A moment hierarchy for spins 1/2 on a polyhedron of 18 triangles and 9 quadrilaterals

All 20 sites have spin s = 1/2. H = Σ J Sᵢ·Sⱼ over 45 bonds:
J = 1 on the path 1–2–…–20, 1–14, 1–16, 2–4, 2–5, 2–6, 2–10, 3–7, 3–16, 4–7, 5–7, 6–9, 7–20, 8–18, 9–11, 9–12, 9–13, 10–14, 11–14, 12–14, 13–18, 15–17, 15–18, 16–19, 16–20, 17–19, 18–20
It has 1,048,576 states and 6 site symmetries. Enclose its ground-state energy E₀.

Bounds are rounded outwards (lower ones down, upper ones up). Gaps and percentages come from the printed bounds.

Luttinger–Tisza. As a matrix, J + diag(μ) ⪰ 0 for μ = 2.98 on {1,8}, 4.7 on {2,7,9,14,16,18}, 2.75 on {3,6,10,13,15,20} and 1.42 on {4,5,11,12,17,19}. Then H + ½Σ μSᵢ² is a sum of squares, and E₀ ≥ −½Σ μ s(s+1) = −½(2×2.98×0.75 + 6×4.7×0.75 + 6×2.75×0.75 + 6×1.42×0.75) ≥ −22.193. With s² instead, unentangled states have ⟨H⟩ ≥ −7.398.

Or split H into solvable pieces and their symmetry images, and add up the minima. S(A) sums the spins on the sites A:
  0.5 S₂·S(1,3,6,10) ≥ −0.5×(1/2)×(2 + 1) = −0.75 [6 images]
  0.5 S₂·S(1,10) ≥ −0.5×(1/2)×(1 + 1) = −0.5; likewise S₇·S(8,20), S₉·S(6,8), S₁₄·S(1,15), S₁₆·S(1,3) and S₁₈·S(8,13)
  0.25 S(2,3,4)² ≥ 0.25×(1/2)×(3/2) = 0.1875; likewise S(5,6,7)², S(9,12,13)², S(10,11,14)², S(15,16,17)² and S(18,19,20)²
  0.25 S(2,4,5)² ≥ 0.25×(1/2)×(3/2) = 0.1875; likewise S(4,5,7)², S(9,11,12)², S(11,12,14)², S(16,17,19)² and S(17,18,19)²
  0.25 S(2,5,6)² ≥ 0.25×(1/2)×(3/2) = 0.1875; likewise S(3,4,7)², S(9,10,11)², S(12,13,14)², S(15,17,18)² and S(16,19,20)²
Pairs in several pieces get their full J: 2×0.5 = 1 on 1–2, 2–3, 2–4, 2–5, 2–6, 2–10, 3–4, 4–5 (and pairs equivalent by symmetry). Subtract the squares' s(s+1) terms, 13.5×0.75 = 10.125. So E₀ ≥ −6×0.75 − 6×0.5 + 6×0.1875 + 6×0.1875 + 6×0.1875 − 10.125 = −14.25. Luttinger–Tisza's optimum would make 0.5 S₂·S(1,3,6,10) ≈ −1.43, below its minimum.

Singlets on 1–14, 2–10, 3–4, 5–6, 7–20, 8–18, 9–13, 11–12, 15–17, 16–19 give E₀ ≤ −10×0.75 = −7.5.

Matrix-product states of spin 1 keeping 10, 30, 100 and 300 multiplets (4 s) certify E₀ ≤ −11.108, −11.266, −11.283 and −11.283. From below, minimize ⟨H⟩ over moments that obey ⟨O†O⟩ ≥ 0 for O in a growing span of operators, and two commutator conditions that any ground state meets. Quadratics are Sᵢ·Sⱼ, Sᵢ×Sⱼ and the symmetric traceless tensors SᵢᵃSⱼᵇ. Gaps are relative to the best trial energy, −11.283:
  the identity and the 20 spins, which is Luttinger–Tisza with the best μ (37 moments, <0.1 s): E₀ ≥ −22.142, gap 96.2%
  + quadratics on the 45 bonds (457 moments, 0.3 s): E₀ ≥ −12.061, gap 6.9%
  + ⟨[H, Sᵢ·Sⱼ×Sₖ]⟩ = 0 on connected sites, where it needs no new moments (457 moments, 0.2 s): E₀ ≥ −12.058, gap 6.9%
  + ⟨[O†, [H, O]]⟩ ≥ 0 on bonds (491 moments, 0.6 s): E₀ ≥ −11.953, gap 5.9%
So −0.5977 ≤ E₀/20 ≤ −0.5641. Entanglement gains at least −7.398 + 11.283 = 3.885, and the enclosure's width, 0.67, is 17% of that.

The quadratics gain 10.081 in reaching −12.061. That bound falls to −12.064 (under 1% of the gain lost) without Sᵢ·Sⱼ, falls to −13.034 (10% of the gain lost) without Sᵢ×Sⱼ and falls to −12.064 (under 1% of the gain lost) without the tensors.

Uncertified mean ⟨Sᵢ·Sⱼ⟩ in the last relaxation (trial state in brackets), for 55 of the 190 pairs:
  distance 1: −0.368 (−0.355) on 6 pairs like 1–2, −0.328 (−0.324) on 6 pairs like 2–3, −0.085 (−0.034) on 6 pairs like 2–4, −0.087 (−0.035) on 6 pairs like 2–5, −0.326 (−0.323) on 6 pairs like 2–6, −0.339 (−0.333) on 6 pairs like 2–10, −0.189 (−0.148) on 6 pairs like 3–4
  distance 2: 0.237 (0.206) on 6 pairs like 1–3
  distance 3: −0.212 (−0.182) on 6 pairs like 1–7
  distance 4: 0.216 (0.177) on 1–8
The pieces' gap of 26% arises as the trial state's unrounded correlations give 0.5 S₂·S(1,3,6,10) ≈ −0.67 against −0.75, 0.5 S₂·S(1,10) ≈ −0.34 against −0.5, 0.25 S(2,3,4)² ≈ 0.31 against 0.1875, 0.25 S(2,4,5)² ≈ 0.20 against 0.1875 and 0.25 S(2,5,6)² ≈ 0.31 against 0.1875.

With ⟨H⟩ at most the trial energy, quadratics and commutators certify that in any ground state ⟨Sᵢ·Sⱼ⟩, averaged over the 6 pairs like 2–4, is in [−0.387, 0.143], which leaves its sign open. Likewise S(S+1) ≤ 19.7, so the total spin is at most 3.